Weighted clusters for the transverse-field Ising antiferromagnet on a six-coordinated trigonal net, J = (1, 1, 1), h = 1.2

Spins 1/2 with Pauli matrices X, Y, Z sit on an infinite six-coordinated trigonal net. Its 3D cell has three sites (A1 to A3), and A1(1,0,−1) is A1 shifted by (1,0,−1) cells. Each cell's nine bonds form three symmetry classes:
class 1, J₁ = 1: A1–A1(1,0,−1), A2–A2(0,1,−1), A3–A3(1,−1,0) (making chains)
class 2, J₂ = 1: A1–A2, A1–A3(−1,−1,−1), A2–A3 (making chains)
class 3, J₃ = 1: A1–A1(1,0,0), A2–A2(0,0,1), A3–A3(0,1,0) (making chains)
H = Σ J ZᵢZⱼ − h Σ Xᵢ counts each bond once, with h = 1.2. Bound the ground-state energy per site, e.

Bounds are rounded outwards (lower ones down, upper ones up). Unless stated otherwise, gaps and percentages come from the printed numbers.

Let z₁, z₂, z₃ be the means of ⟨ZZ⟩ over each class and x that of ⟨X⟩ over the sites. Then e = z₁ + z₂ + z₃ − 1.2 x. A site's X term anticommutes with its half of its bonds, of norm 3. Their squares add, so e ≥ −√(1.2² + 3²) ≥ −3.2311.

Any state bounds e from above. These repeat a unit along the given cell vectors, perhaps with commuting or disjoint gates on top, so that interval arithmetic can evaluate them on the infinite lattice.
optimized unit | repeated by | e ≤
twelve unentangled spins | (1,1,−1) (1,−1,1) (1,−1,−1) | −2.2032
twelve spins with 36 commuting gates exp(−iθSᶻSᶻ), one a bond, in local axes | (1,1,−1) (1,−1,1) (1,−1,−1) | −2.2078
one 12-site cluster | (1,1,−1) (1,−1,1) (1,−1,−1) | −2.2056
one 12-site cluster joined by three 4-site gates | (1,1,−1) (1,−1,1) (1,−1,−1) | −2.2073

For Anderson's cluster bound, spread one cell's total couplings, 3 for z₁, 3 for z₂, 3 for z₃ and −3.6 for x, over the matching terms in a cluster, to make an operator W. Averaged over its symmetry copies, ⟨W⟩ = 3e in the ground state, so e ≥ λ/3 for its lowest eigenvalue λ. The weights can be tuned, and other terms added with weights that cancel over equivalent places, since neither changes that average. These are five of 35 clusters tried with tuned weights, each the best trade-off of bound and simplicity in its size range, except IV, picked as a weaker contrast:
I, a square with two of its 16 neighbours: A1, A1(1,0,0), A1(0,0,1), A1(−1,0,1), A2, A2(0,0,1)
II, a square with four of its 16 neighbours: A1, A1(1,0,0), A1(0,0,1), A1(−1,0,1), A2, A2(0,0,1), A1(1,0,−1), A1(2,0,−1)
III, A1 with its six neighbours and four further sites: A1, A2, A3(−1,−1,−1), A1(−1,0,0), A1(1,0,0), A1(−1,0,1), A1(1,0,−1), A1(0,0,−1), A2(0,0,−1), A1(0,0,1), A2(0,0,1)
IV, a pentagon with six of its 19 neighbours: A1, A2, A2(0,0,1), A1(0,0,1), A1(1,0,0), A1(−1,0,1), A2(0,1,0), A2(0,1,−1), A1(1,0,1), A1(2,0,0), A3(−1,−1,0)
V, a hexagon with six of its 24 neighbours: A1, A2, A2(0,0,−1), A3(0,0,−1), A3(0,−1,−1), A1(1,0,0), A2(0,−1,0), A1(1,0,−1), A3(−1,0,−1), A1(0,0,−1), A2(0,−1,−1), A3(−1,−1,−1)

The table has certified lower bounds on e, with the number of free weights in brackets. The gap is from a row's best bound to the best trial state's energy, relative to that energy's magnitude, 2.2078.
cluster | sites | bonds by class | equal weights | tuned weights | added pair terms | added three-site terms | gap | seconds
I | 6 | 2+2+3 | −2.5970 | −2.4060 (9) | −2.3900 (17) | none free | 8.3% | 0.2
II | 8 | 4+2+4 | −2.6896 | −2.3762 (14) | −2.3115 (40) | −2.3107 (82) | 4.7% | 4
III | 11 | 4+4+6 | −2.7017 | −2.3606 (21) | −2.2934 (88) | not run | 3.9% | 41
IV | 11 | 5+3+6 | −2.6505 | −2.3779 (21) | −2.3170 (73) | not run | 4.9% | 23
V | 12 | 3+6+6 | −2.4559 | −2.3606 (5) | −2.2842 (21) | not run | 3.5% | 15
On V, tuned weights close 38% of the gap from −2.4559 and added pair terms 31%. The 8 sites of II beat the 11 of IV by 0.0063.

Number the sites of V from 1 to 12. Each row's terms share its weight evenly.
for | terms | equal weight | mean in a ground state of that W | tuned weight
z₁ | 1–8, 3–7, 5–9 | 3 | −0.890 | 3
z₂ | 1–2, 3–4, 5–6 | 1.5 | −0.512 | 1.5
z₂ | 1–12, 3–10, 5–11 | 1.5 | −0.457 | 1.5
z₃ | 1–6, 2–3, 4–5 | 1.5 | −0.515 | 1.5
z₃ | 7–11, 8–10, 9–12 | 1.5 | −0.427 | 1.5
x | 1, 3, 5 | −0.9 | 0.316 | −2.1
x | 2, 4, 6 | −0.9 | 0.636 | −0.2
x | 7, 8, 9 | −0.9 | 0.390 | −1.2
x | 10, 11, 12 | −0.9 | 0.692 | −0.1
Equal weights let x be 0.316 on site 1 but 0.692 on the equivalent site 10. Tuning gives these two terms the weights −0.70 and −0.033, and both means become 0.500 in a mixture of the tuned W's lowest states. With these rounded weights, interval Cholesky factorization proves W ≥ −7.0850, so e ≥ −2.3617. The table's −2.3606 comes from a separate certificate, with the weights tuned to seven decimals.

That optimum still tells apart operators that the lattice makes equivalent. Added terms equalize the sets (a), (b) and (c) in turn, each the best of up to four tried, using three of the 16 further free weights.
set | added terms | mean just before its turn | weight
(a) | Z₁Z₉, Z₅Z₇, Z₃Z₈ | 0.059 | −0.29
(a) | Z₂Z₄, Z₂Z₆, Z₄Z₆ | 0.452 | 0.29
(b) | Z₁Z₁₀, Z₃Z₁₁, Z₅Z₁₂ | 0.391 | −1.29
(b) | Z₂Z₇, Z₆Z₈, Z₄Z₉ | 0.537 | 1.29
(c) | Z₁Z₇, Z₃Z₉, Z₅Z₈ | 0.025 | 0.7
(c) | Z₁₀Z₁₁, Z₁₀Z₁₂, Z₁₁Z₁₂ | −0.323 | −0.7
The nine earlier weights are now 3, 1.2, 1.8, 2.49, 0.51, −2.56, 0, −0.65, −0.39. With this rounding, W ≥ −6.8933, so e ≥ −2.2978, a gain of 0.0639. With unrounded weights, the three steps bring 39%, 27% and 34% of the gain. The table's −2.2842 comes from a separate certificate, with all 21 free weights tuned to seven decimals.

The best lower bound is the table's entry for V with added pair terms, whose certificate isn't printed. So −2.2842 ≤ e ≤ −2.2078, which is 0.0046 to 0.0810 below the unentangled state's −2.2032. Diagonalizing 15 sites with periods (1,0,1) (1,−1,−1) (0,2,−1) gives an uncertified −1.7069, which the upper bound rules out for the infinite lattice.
uncertified mean | optimum of cluster V | best trial state | difference × coefficient in e
z₁ | −0.8306 | −0.8667 | −0.0361
z₂ | −0.3565 | −0.0626 | 0.2939
z₃ | −0.5784 | −0.8667 | −0.2883
x | 0.4323 | 0.3433 | 0.1068
The last column adds up to 0.0763, which differs from cluster V's gap of 0.0764 owing to rounding.

Retuning cluster III, without added terms, at other values of h gives these bounds, beside its uncertified means:
h | e ≥ | z₁ | z₂ | z₃ | x
0.45 | −2.0582 | −0.92 | −0.45 | −0.57 | 0.26
0.7 | −2.1395 | −0.83 | −0.48 | −0.56 | 0.38
0.95 | −2.2433 | −0.78 | −0.50 | −0.54 | 0.44
1.45 | −2.4902 | −0.69 | −0.51 | −0.50 | 0.54
1.7 | −2.6316 | −0.65 | −0.50 | −0.48 | 0.59
2.2 | −2.9478 | −0.57 | −0.47 | −0.43 | 0.67
Used as a trial state at another h, the original ground state has energy e + (−x)(h − 1.2), which can't be below that row's bound. Since e ≤ −2.2078, h = 2.2 gives x ≤ (−2.9478 + 2.2078)/(−1) ≤ 0.740 and h = 0.45 gives x ≥ (−2.0582 + 2.2078)/0.75 ≥ 0.199.